# A lower bound from local energies: one O–H σ bond and one O–O σ bond of the molecule C₂H₆O₂ (SMILES CCOO) with its O4–H10 bond stretched to 1.10 Å

The molecule C₂H₆O₂ (SMILES CCOO, with its heavy atoms numbered from the left), with its O4–H10 bond stretched from 0.97 to 1.10 Å. Bond lengths in Å: O3–O4 1.43. We keep 4 electrons in 4 atom-centred combinations of RHF/6-31G* orbitals, and freeze the other 30. They are 1 = sp(O4→H10), 2 = s(H10), 3 = sp(O3→O4), 4 = sp(O4→O3). Only the Coulomb integrals (pp|qq) and the larger exchange integrals (pq|pq) are kept, and the mean field of the others is included in h. Off-diagonal elements of h that are smaller than 30 millihartree are dropped.

H = Σ h_pq E_pq + ½ Σ (pq|rs) (E_pq E_rs − δ_qr E_ps), where E_pq = a†_p↑ a_q↑ + a†_p↓ a_q↓. It is defined by these rounded integrals, in units of 10 millihartree, with h_pq = h_qp and (pq|rs) = (qp|rs) = (rs|pq). Any others are zero.
h11 = −265, h22 = −162, h33 = −193, h44 = −251, h12 = −35, h13 = −10, h14 = −11, h23 = −6, h34 = −36
(11|11) = 102, (11|22) = 51, (11|33) = 40, (11|44) = 81, (22|22) = 77, (22|33) = 28, (22|44) = 40, (33|33) = 95, (33|44) = 50, (44|44) = 94
(14|14) = 7

Proved bounds are rounded outwards, and the gaps between them come from the printed numbers. Means, estimates and other approximate numbers below are rounded one at a time, so a list of them can miss its exact total in the last digit, and one that shows as zero may just be small. The bounds and gains that are used to compare choices come from unrounded coefficients, so a proof with rounded ones can differ from them. Choices that are combined are tuned again together, so their gains do not simply add.

The aim is to bound the lowest energy E with two up and two down electrons from below, using only a guess at the sizes of the ground state's amplitudes.

## A trial state

For an upper bound use a Gutzwiller state ψ. Start from the determinant with these molecular orbitals, given as unnormalized combinations of orbitals 1 to 4:
two electrons in each of (20, 17, 1, 0) and (0, −1, 10, 9)
Expand it in occupations of the original orbitals, and multiply each term by g_p for every doubly occupied p, with g = (1, 0.6, 0.65, 0.85).
Let z1 be the number of electrons in orbital 1 minus one, m1 its up electrons minus its down electrons, and so on. Summing exactly over the determinants of ψ gives, after rounding,
⟨z⟩ ≈ (0.31, −0.30, −0.02, 0.02)
⟨z²⟩ ≈ (0.45, 0.45, 0.36, 0.36)
The off-diagonal elements of h contribute −134.65 to its energy and the rest of H −563.78, both rounded up, so E ≤ −698.43.

## One square for each pair of determinants

Choose any positive number u_I for each determinant I. If H connects I and J by the element t, take the vector v = u_J |I⟩ ± u_I |J⟩, with the sign of t. The nonnegative operator |t| v v†/(u_I u_J) has that same element, and has |t| u_J/u_I and |t| u_I/u_J on its diagonal. Subtracting one of these for every such pair leaves a diagonal operator, with the values
e_I = H_II − Σ_J |H_IJ| u_J/u_I, summed over J ≠ I.
So E is at least the lowest of these local energies, which is Barta's inequality. The off-diagonal elements of H are the h_pq, for an electron that moves between p and q, and the exchange integrals (pq|pq), for two opposite spins that change places or a pair that moves. Measure the local energies from −588, the lowest H_II, and write a determinant by what each orbital holds.

Taking every u = 1 gives Gershgorin's bound.

The lowest local energies are those of these determinants, and of any with the same sum:
|↑↓↓↑⟩: 0 − 2·36 − 2·35 − 2·10 = −162
|20↑↓⟩: 1 − 2·36 − 2·35 − 11 − 10 − 6 = −168
|↑↓↑↓⟩: 7 − 2·36 − 2·35 − 2·11 − 2·6 − 7 = −176
So E ≥ −588 − 176 = −764. The mean local energy, weighted by u², is about −85.44.
That mean is the energy of u itself when the signs are ignored, so no choice of u can give a bound above it.

## Improving the guess

Raising u for a determinant raises its own local energy and lowers its neighbours'. So u should grow where the local energy is lowest. Take u to be a product of factors g^f, like a Jastrow factor, where each f is a simple function of the occupations. These are the families to try:
- each orbital's charge: z1, z2, z3, z4
- Gutzwiller factors: z1², z2², z3², z4²
- spins across the strong hops: m1 m2, m1 m4, m3 m4
- charges across the strong hops: z1 z2, z1 z4, z3 z4
- both ends of a strong hop charged: z1² z2², z1² z4², z3² z4²
- other pairs of charges: z1 z3, z2 z3, z2 z4
- other coupled spins: m1 m3, m2 m3
A family is promising if it accounts for much of the variation in the local energy. So each round shows the share of its variance, weighted by u², that a least-squares fit gains from the family. But the bound depends only on the lowest local energies, so a family helps only if it tells those determinants from their neighbours. The last column is the lowest local energy with that family added, when all the g are tuned to make it highest (computed, not proved). We take the best by that column, for up to four rounds. After each choice we tune the g with a preference for values near 1, round them, and then adjust them in steps of 0.01 to raise the bound. That preference, as well as the rounding, can leave the bound below the value in the table.

## Round 1

| family | share of the variance | lowest local energy |
| --- | --- | --- |
| each orbital's charge | 19% | −176.0 |
| Gutzwiller factors | 23% | −165.4 |
| spins across the strong hops | 39% | −160.9 |
| charges across the strong hops | 23% | −161.9 |
| both ends of a strong hop charged | 5% | −162.7 |
| other pairs of charges | 58% | −168.7 |
| other coupled spins | 4% | −163.0 |

Take spins across the strong hops. Tuning, rounding and adjusting the g gives
u = 0.96^(m1 m4) · 0.92^(m3 m4)

The lowest local energies are those of these determinants, and of any with the same sum, where the ratios are shown rounded:
|↑↓↓↑⟩: 0 − 92·0.958 − 70·1.042 ≈ −161.08
|20↑↓⟩: 1 − 89·0.9200 − 35·1.0417 − 35·0.9600 − 10·0.9583 ≈ −160.52
|2020⟩: 29 − 89·1.00000 − 72·1.08696 − 22·1.04167 ≈ −161.18
So E ≥ −588 − 161.18 = −749.18. The mean local energy, weighted by u², is about −87.62.

## Round 2

| family | share of the variance | lowest local energy |
| --- | --- | --- |
| each orbital's charge | 21% | −145.5 |
| Gutzwiller factors | 12% | −150.4 |
| charges across the strong hops | 21% | −138.9 |
| both ends of a strong hop charged | 1% | −141.9 |
| other pairs of charges | 42% | −141.0 |
| other coupled spins | 10% | −153.9 |

Take charges across the strong hops. Tuning, rounding and adjusting the g gives
u = 0.74^(m1 m2) · 0.99^(m1 m4) · 0.65^(m3 m4) · 0.73^(z1 z2) · 0.92^(z1 z4) · 0.81^(z3 z4)

The lowest local energies are those of these determinants, and of any with the same sum, where the ratios are shown rounded:
|↑↓↓↑⟩: 0 − 70·1.0239 − 72·0.8106 − 20·0.4859 ≈ −139.75
|20↑↓⟩: 1 − 35·0.9965 − 35·0.9766 − 36·0.8722 − 36·0.7383 − 17·0.4745 − 10·0.4793 ≈ −138.90
|↑↓↑↓⟩: 7 − 70·1.004 − 72·0.794 − 22·0.518 − 12·0.481 − 7·0.231 ≈ −139.23
So E ≥ −588 − 139.76 = −727.76. The mean local energy, weighted by u², is about −107.18.

## Round 3

| family | share of the variance | lowest local energy |
| --- | --- | --- |
| each orbital's charge | 52% | −129.2 |
| Gutzwiller factors | 11% | −135.1 |
| both ends of a strong hop charged | 5% | −138.0 |
| other pairs of charges | 11% | −135.1 |
| other coupled spins | 6% | −135.1 |

Take each orbital's charge. Tuning, rounding and adjusting the g gives
u = 0.73^(m1 m2) · 0.99^(m1 m4) · 0.72^(m3 m4) · 0.91^(z1 z2) · 0.85^(z1 z4) · 0.93^(z3 z4) · 1.22^(z1) · 0.83^(z2) · 0.97^(z3) · 1.02^(z4)

The lowest local energies are those of these determinants, and of any with the same sum, where the ratios are shown rounded:
|↑↓↑↓⟩: 7 − 35·1.1673 − 36·0.8060 − 36·0.7289 − 35·0.5403 − 11·0.7322 − 11·0.5118 − 6·0.6143 − 6·0.4497 − 7·0.2763 ≈ −130.02
|↑↑↓↓⟩: 7 − 11·2.6505 − 7·3.6198 − 10·2.3690 − 11·1.8527 − 10·1.4976 − 6·2.2235 − 6·1.6280 ≈ −129.65
|2020⟩: 29 − 72·1.15451 − 70·0.72087 − 22·0.60750 − 12·0.72415 − 7·0.50064 ≈ −130.14
So E ≥ −588 − 130.15 = −718.15. The mean local energy, weighted by u², is about −109.16.

## Round 4

| family | share of the variance | lowest local energy |
| --- | --- | --- |
| Gutzwiller factors | 17% | −122.0 |
| both ends of a strong hop charged | 10% | −128.6 |
| other pairs of charges | 17% | −122.0 |
| other coupled spins | 11% | −123.6 |

Take Gutzwiller factors. Tuning, rounding and adjusting the g gives
u = 0.67^(m1 m2) · 0.67^(m3 m4) · 0.61^(z1 z2) · 0.86^(z1 z4) · 0.62^(z3 z4) · 1.12^(z1) · 0.74^(z2) · 1.07^(z3) · 1.12^(z4) · 0.88^(z1²) · 0.83^(z2²) · 0.86^(z3²) · 0.82^(z4²)

The lowest local energies are those of these determinants, and of any with the same sum, where the ratios are shown rounded:
|↑↑↓↓⟩: 7 − 22·1.8692 − 7·4.9625 − 10·1.7647 − 10·1.6106 − 6·2.2992 − 6·1.0997 ≈ −123.01
|0022⟩: 89 − 22·3.1512 − 20·3.1451 − 7·6.9913 − 12·2.5618 ≈ −122.91
|2200⟩: 117 − 22·3.15 − 12·5.36 − 20·2.87 − 7·6.99 ≈ −122.95
So E ≥ −588 − 123.01 = −711.01. The mean local energy, weighted by u², is about −118.62.

## Where the slack is

The bound is about 12.58 below the upper bound. In ψ the squares account for 10.92 of that, and local energies above the lowest for 1.65. Rounding accounts for the remaining 0.01. A perfect u would make all the local energies equal, and give about −707.22 (computed, not proved), which is the lowest energy if every off-diagonal element of H is made negative. The rest of the way to E is the price of ignoring the signs, which can't all be favourable around every loop of moves.

## Result

So −711.01 ≤ E ≤ −698.43 is proved for this Hamiltonian. The window is 12.58 wide (about 126 millihartree). Diagonalizing in floating point gives E ≈ −699.04, which isn't part of the proof.

# The same method for one O–H σ bond and one O–O σ bond of the molecule C₂H₆O₂ (SMILES CCOO) with its O4–H10 bond stretched to 1.55 Å

The molecule C₂H₆O₂ (SMILES CCOO, with its heavy atoms numbered from the left), with its O4–H10 bond stretched from 0.97 to 1.55 Å. Bond lengths in Å: O3–O4 1.43. We keep 4 electrons in 4 atom-centred combinations of RHF/6-31G* orbitals, and freeze the other 30. They are 1 = sp(O4→H10), 2 = s(H10), 3 = sp(O3→O4), 4 = sp(O4→O3). Only the Coulomb integrals (pp|qq) and the larger exchange integrals (pq|pq) are kept, and the mean field of the others is included in h. Off-diagonal elements of h that are smaller than 30 millihartree are dropped.

H = Σ h_pq E_pq + ½ Σ (pq|rs) (E_pq E_rs − δ_qr E_ps), where E_pq = a†_p↑ a_q↑ + a†_p↓ a_q↓. It is defined by these rounded integrals, in units of 10 millihartree, with h_pq = h_qp and (pq|rs) = (qp|rs) = (rs|pq). Any others are zero.
h11 = −231, h22 = −141, h33 = −190, h44 = −240, h12 = −16, h13 = −6, h14 = −7, h23 = −3, h34 = −37
(11|11) = 87, (11|22) = 37, (11|33) = 40, (11|44) = 77, (22|22) = 70, (22|33) = 24, (22|44) = 32, (33|33) = 95, (33|44) = 50, (44|44) = 94
(14|14) = 6

The aim is to bound the lowest energy E with two up and two down electrons from below, using only a guess at the sizes of the ground state's amplitudes.

## A trial state

For an upper bound use a Gutzwiller state ψ. Start from the determinant with these molecular orbitals, given as unnormalized combinations of orbitals 1 to 4:
two electrons in each of (16, 20, 1, 0) and (1, −2, 20, 17)
Expand it in occupations of the original orbitals, and multiply each term by g_p for every doubly occupied p, with g = (1, 0.3, 0.6, 0.9).
Summing exactly over the determinants of ψ gives, after rounding,
⟨z⟩ ≈ (0.18, −0.17, −0.03, 0.02)
⟨z²⟩ ≈ (0.29, 0.28, 0.35, 0.35)
The off-diagonal elements of h contribute −98.40 to its energy and the rest of H −521.93, both rounded up, so E ≤ −620.33.

## One square for each pair of determinants

The off-diagonal elements of H are the h_pq, for an electron that moves between p and q, and the exchange integrals (pq|pq), for two opposite spins that change places or a pair that moves. Measure the local energies from −548, the lowest H_II, and write a determinant by what each orbital holds.

Taking every u = 1 gives Gershgorin's bound.

The lowest local energies are those of these determinants, and of any with the same sum:
|↑↓↓↑⟩: 0 − 2·37 − 2·16 − 2·6 = −118
|↑↓↑↓⟩: 6 − 2·37 − 2·16 − 2·7 − 6 − 2·3 = −126
|20↑↓⟩: 21 − 2·37 − 2·16 − 7 − 6 − 3 = −101
So E ≥ −548 − 126 = −674. The mean local energy, weighted by u², is about −47.50.

## Improving the guess

Take u to be a product of factors g^f, like a Jastrow factor, where each f is a simple function of the occupations. These are the families to try:
- each orbital's charge: z1, z2, z3, z4
- Gutzwiller factors: z1², z2², z3², z4²
- spins across the strong hops: m1 m2, m3 m4
- charges across the strong hops: z1 z2, z3 z4
- both ends of a strong hop charged: z1² z2², z3² z4²
- other pairs of charges: z1 z3, z1 z4, z2 z3, z2 z4
- other coupled spins: m1 m3, m1 m4, m2 m3
The last column is the lowest local energy with that family added, when all the g are tuned to make it highest (computed, not proved).

## Round 1

| family | share of the variance | lowest local energy |
| --- | --- | --- |
| each orbital's charge | 12% | −126.0 |
| Gutzwiller factors | 36% | −106.7 |
| spins across the strong hops | 38% | −101.9 |
| charges across the strong hops | 14% | −111.1 |
| both ends of a strong hop charged | 5% | −109.9 |
| other pairs of charges | 62% | −116.2 |
| other coupled spins | 10% | −116.3 |

Take spins across the strong hops. Tuning, rounding and adjusting the g gives
u = 0.77^(m1 m2) · 0.9^(m3 m4)

The lowest local energies are those of these determinants, and of any with the same sum, where the ratios are shown rounded:
|↑↓↑↓⟩: 6 − 74·0.9000 − 32·0.7700 − 20·0.6930 − 6·0.4802 ≈ −101.98
|20↑↓⟩: 21 − 90·0.9000 − 32·1.2987 ≈ −101.56
|2020⟩: 48 − 74·1.111 − 32·1.299 − 26·1.000 ≈ −101.78
So E ≥ −548 − 101.99 = −649.99. The mean local energy, weighted by u², is about −56.20.

## Round 2

| family | share of the variance | lowest local energy |
| --- | --- | --- |
| each orbital's charge | 13% | −95.0 |
| Gutzwiller factors | 13% | −97.5 |
| charges across the strong hops | 15% | −94.0 |
| both ends of a strong hop charged | 2% | −95.3 |
| other pairs of charges | 46% | −87.3 |
| other coupled spins | 11% | −98.7 |

Take other pairs of charges. Tuning, rounding and adjusting the g gives
u = 0.76^(m1 m2) · 0.79^(m3 m4) · 1.63^(z1 z3) · 1.36^(z1 z4) · 1.74^(z2 z3) · 1.6^(z2 z4)

The lowest local energies are those of these determinants, and of any with the same sum, where the ratios are shown rounded:
|↑↓↓↑⟩: 0 − 74·0.790 − 32·0.760 − 12·0.368 ≈ −87.20
|20↑↓⟩: 21 − 32·1.3158 − 37·0.8707 − 37·0.7168 − 7·0.4938 − 6·0.4540 − 3·0.4847 ≈ −87.48
|2020⟩: 48 − 74·1.15 − 32·1.19 − 14·0.52 − 6·0.67 − 6·0.15 ≈ −87.38
So E ≥ −548 − 87.48 = −635.48. The mean local energy, weighted by u², is about −70.51.

## Round 3

| family | share of the variance | lowest local energy |
| --- | --- | --- |
| each orbital's charge | 43% | −79.6 |
| Gutzwiller factors | 1% | −85.8 |
| charges across the strong hops | 1% | −85.8 |
| both ends of a strong hop charged | 0% | −84.5 |
| other coupled spins | 1% | −85.6 |

Take each orbital's charge. Tuning, rounding and adjusting the g gives
u = 0.59^(m1 m2) · 0.76^(m3 m4) · 1.75^(z1 z3) · 1.07^(z1 z4) · 2.15^(z2 z3) · 1.56^(z2 z4) · 1.1^(z1) · 0.75^(z2) · 1.07^(z3) · 1.13^(z4)

The lowest local energies are those of these determinants, and of any with the same sum, where the ratios are shown rounded:
|↑↓↓↑⟩: 0 − 37·0.80262 − 37·0.71965 − 16·0.86533 − 16·0.40227 − 6·0.26341 − 6·0.24924 ≈ −79.68
|↑↓02⟩: 39 − 74·1.2459 − 16·0.7292 − 16·0.4774 − 6·0.5364 − 7·0.3282 − 3·0.5396 ≈ −79.64
|2020⟩: 48 − 74·1.1710 − 32·0.9738 − 14·0.4026 − 6·0.5520 − 6·0.1416 ≈ −79.61
So E ≥ −548 − 79.69 = −627.69. The mean local energy, weighted by u², is about −75.51.

## Round 4

| family | share of the variance | lowest local energy |
| --- | --- | --- |
| Gutzwiller factors | 0% | −79.5 |
| charges across the strong hops | 0% | −79.5 |
| both ends of a strong hop charged | 2% | −79.2 |
| other coupled spins | 0% | −79.0 |

Take other coupled spins. Tuning, rounding and adjusting the g gives
u = 0.59^(m1 m2) · 0.76^(m3 m4) · 1.7^(z1 z3) · 1.45^(z1 z4) · 1.6^(z2 z3) · 1.63^(z2 z4) · 1.09^(z1) · 0.74^(z2) · 1.08^(z3) · 1.14^(z4) · 1.06^(m1 m3) · 1.09^(m1 m4) · 0.98^(m2 m3)

The lowest local energies are those of these determinants, and of any with the same sum, where the ratios are shown rounded:
|↑↑↓↓⟩: 6 − 6·5.588310 − 7·1.858562 − 7·1.699106 − 6·1.499155 − 6·1.471774 − 3·2.113189 − 3·0.992097 ≈ −79.57
|2002⟩: 83 − 74·1.489 − 32·1.374 − 12·0.685 ≈ −79.37
|0220⟩: 147 − 74·1.6589 − 32·2.9819 − 12·0.6977 ≈ −79.55
So E ≥ −548 − 79.58 = −627.58. The mean local energy, weighted by u², is about −75.79.

## Where the slack is

The bound is about 7.25 below the upper bound. In ψ the squares account for 5.88 of that, and local energies above the lowest for 1.36. Rounding accounts for the remaining 0.01. A perfect u would make all the local energies equal, and give about −624.73 (computed, not proved), which is the lowest energy if every off-diagonal element of H is made negative. The rest of the way to E is the price of ignoring the signs, which can't all be favourable around every loop of moves.

## Result

So −627.58 ≤ E ≤ −620.33 is proved for this Hamiltonian. The window is 7.25 wide (about 73 millihartree). Diagonalizing in floating point gives E ≈ −620.94, which isn't part of the proof.

# The same method for one O–H σ bond and one O–O σ bond of the molecule C₂H₆O₂ (SMILES CCOO) with its O4–H10 bond stretched to 2.25 Å

The molecule C₂H₆O₂ (SMILES CCOO, with its heavy atoms numbered from the left), with its O4–H10 bond stretched from 0.97 to 2.25 Å. Bond lengths in Å: O3–O4 1.43. We keep 4 electrons in 4 atom-centred combinations of RHF/6-31G* orbitals, and freeze the other 30. They are 1 = p(O4→H10), 2 = s(H10), 3 = sp(O3→O4), 4 = sp(O4→O3). Only the Coulomb integrals (pp|qq) and the larger exchange integrals (pq|pq) are kept, and the mean field of the others is included in h. Off-diagonal elements of h that are smaller than 30 millihartree are dropped.

H = Σ h_pq E_pq + ½ Σ (pq|rs) (E_pq E_rs − δ_qr E_ps), where E_pq = a†_p↑ a_q↑ + a†_p↓ a_q↓. It is defined by these rounded integrals, in units of 10 millihartree, with h_pq = h_qp and (pq|rs) = (qp|rs) = (rs|pq). Any others are zero.
h11 = −207, h22 = −118, h33 = −186, h44 = −229, h12 = −6, h34 = −37
(11|11) = 77, (11|22) = 26, (11|33) = 39, (11|44) = 74, (22|22) = 64, (22|33) = 20, (22|44) = 23, (33|33) = 95, (33|44) = 50, (44|44) = 94
(14|14) = 5

The aim is to bound the lowest energy E with two up and two down electrons from below, using only a guess at the sizes of the ground state's amplitudes.

## A trial state

For an upper bound use a Gutzwiller state ψ. Start from the determinant with these molecular orbitals, given as unnormalized combinations of orbitals 1 to 4:
two electrons in each of (5, 4, 0, 0) and (0, 0, 17, 20)
Expand it in occupations of the original orbitals, and multiply each term by g_p for every doubly occupied p, with g = (0.3, 0.25, 0.85, 0.65).
Summing exactly over the determinants of ψ gives, after rounding,
⟨z⟩ ≈ (0.05, −0.05, −0.02, 0.02)
⟨z²⟩ ≈ (0.08, 0.08, 0.36, 0.36)
The off-diagonal elements of h contribute −77.175 to its energy and the rest of H −491.787, both rounded up, so E ≤ −568.96.

## One square for each pair of determinants

The off-diagonal elements of H are the h_pq, for an electron that moves between p and q, and the exchange integrals (pq|pq), for two opposite spins that change places or a pair that moves. Measure the local energies from −513, the lowest H_II, and write a determinant by what each orbital holds.

Taking every u = 1 gives Gershgorin's bound.

The lowest local energies are those of these determinants, and of any with the same sum:
|↑↓↓↑⟩: 0 − 2·37 − 2·6 = −86
|↑↓↑↓⟩: 5 − 2·37 − 2·6 − 5 = −86
|20↑↓⟩: 32 − 2·37 − 2·6 = −54
So E ≥ −513 − 86 = −599. The mean local energy, weighted by u², is about −12.39.

## Improving the guess

Take u to be a product of factors g^f, like a Jastrow factor, where each f is a simple function of the occupations. These are the families to try:
- each orbital's charge: z1, z2, z3, z4
- Gutzwiller factors: z1², z2², z3², z4²
- spins across the strong hops: m3 m4
- charges across the strong hops: z3 z4
- both ends of a strong hop charged: z3² z4²
- other pairs of charges: z1 z2, z1 z3, z1 z4, z2 z4
- other coupled spins: m1 m2, m1 m4
The last column is the lowest local energy with that family added, when all the g are tuned to make it highest (computed, not proved).

## Round 1

| family | share of the variance | lowest local energy |
| --- | --- | --- |
| each orbital's charge | 8% | −86.0 |
| Gutzwiller factors | 42% | −64.7 |
| spins across the strong hops | 30% | −69.0 |
| charges across the strong hops | 10% | −69.0 |
| both ends of a strong hop charged | 5% | −69.0 |
| other pairs of charges | 43% | −78.0 |
| other coupled spins | 30% | −76.1 |

Take Gutzwiller factors. Tuning, rounding and adjusting the g gives
u = 0.78^(z1²) · 0.8^(z2²) · 0.88^(z3²) · 0.88^(z4²)

The lowest local energies are those of these determinants, and of any with the same sum, where the ratios are shown rounded:
|↑↓↓↑⟩: 0 − 74·0.7744 − 12·0.6240 ≈ −64.79
|↑↓↑↓⟩: 5 − 74·0.7744 − 12·0.6240 − 5·1.0000 ≈ −64.79
|2020⟩: 55 − 74·1.2913 − 12·1.6026 − 5·1.0000 ≈ −64.79
So E ≥ −513 − 64.8 = −577.8. The mean local energy, weighted by u², is about −21.35.

## Round 2

| family | share of the variance | lowest local energy |
| --- | --- | --- |
| each orbital's charge | 8% | −63.3 |
| spins across the strong hops | 33% | −64.7 |
| charges across the strong hops | 31% | −63.5 |
| both ends of a strong hop charged | 13% | −64.7 |
| other pairs of charges | 37% | −61.1 |
| other coupled spins | 33% | −63.3 |

Take other pairs of charges. Tuning, rounding and adjusting the g gives
u = 0.65^(z1²) · 0.65^(z2²) · 0.88^(z3²) · 0.88^(z4²) · 1.24^(z1 z2) · 1.14^(z1 z3) · 1.1^(z1 z4) · 1.14^(z2 z4)

The lowest local energies are those of these determinants, and of any with the same sum, where the ratios are shown rounded:
|↑↓↓↑⟩: 0 − 74·0.7744 − 12·0.3407 ≈ −61.39
|↑↓↑↓⟩: 5 − 74·0.7744 − 5·1.0000 − 12·0.3407 ≈ −61.39
|20↑↓⟩: 32 − 12·2.9349 − 37·0.9149 − 37·0.6555 ≈ −61.32
So E ≥ −513 − 61.4 = −574.4. The mean local energy, weighted by u², is about −27.91.

## Round 3

| family | share of the variance | lowest local energy |
| --- | --- | --- |
| each orbital's charge | 6% | −58.0 |
| spins across the strong hops | 32% | −61.1 |
| charges across the strong hops | 0% | −61.1 |
| both ends of a strong hop charged | 2% | −61.1 |
| other coupled spins | 32% | −59.9 |

Take each orbital's charge. Tuning, rounding and adjusting the g gives
u = 0.59^(z1²) · 0.59^(z2²) · 0.86^(z3²) · 0.86^(z4²) · 1.19^(z1 z2) · 1.21^(z1 z3) · 1.18^(z1 z4) · 1.21^(z2 z4) · 1.36^(z1) · 1.05^(z2) · 0.81^(z3) · 0.87^(z4)

The lowest local energies are those of these determinants, and of any with the same sum, where the ratios are shown rounded:
|↑↓↓↑⟩: 0 − 37·0.7944 − 37·0.6886 − 6·0.3789 − 6·0.2258 ≈ −58.50
|↑↓↑↓⟩: 5 − 37·0.7944 − 37·0.6886 − 5·1.0000 − 6·0.3789 − 6·0.2258 ≈ −58.50
|2020⟩: 55 − 74·1.17 − 12·2.13 − 5·0.27 ≈ −58.49
So E ≥ −513 − 58.5 = −571.5. The mean local energy, weighted by u², is about −27.29.

## Round 4

| family | share of the variance | lowest local energy |
| --- | --- | --- |
| spins across the strong hops | 29% | −58.0 |
| charges across the strong hops | 0% | −58.0 |
| both ends of a strong hop charged | 1% | −58.0 |
| other coupled spins | 29% | −56.6 |

Take other coupled spins. Tuning, rounding and adjusting the g gives
u = 0.87^(z1²) · 0.87^(z2²) · 0.87^(z3²) · 0.86^(z4²) · 0.88^(z1 z2) · 1.18^(z1 z3) · 1.11^(z1 z4) · 1.18^(z2 z4) · 1.3^(z1) · 1.02^(z2) · 0.84^(z3) · 0.91^(z4) · 0.34^(m1 m2) · 1.04^(m1 m4)

The lowest local energies are those of these determinants, and of any with the same sum, where the ratios are shown rounded:
|↑↓↑↓⟩: 5 − 37·0.8430 − 37·0.7183 − 6·0.3876 − 6·0.2386 − 5·0.1156 ≈ −57.10
|2020⟩: 55 − 74·1.1543 − 12·2.1389 − 5·0.1957 ≈ −57.06
|2002⟩: 98 − 74·1.5476 − 12·3.3656 ≈ −56.91
So E ≥ −513 − 57.11 = −570.11. The mean local energy, weighted by u², is about −48.09.

## Where the slack is

The bound is about 1.15 below the upper bound. In ψ the squares account for 0.54 of that, and local energies above the lowest for 0.61. A perfect u would give about −569.37 (computed, not proved), which is the lowest energy if every off-diagonal element of H is made negative. That is E itself, to these digits, so the fermions' signs cost nothing here.

## Result

So −570.11 ≤ E ≤ −568.96 is proved for this Hamiltonian. The window is 1.15 wide (about 12 millihartree). Diagonalizing in floating point gives E ≈ −569.37, which isn't part of the proof.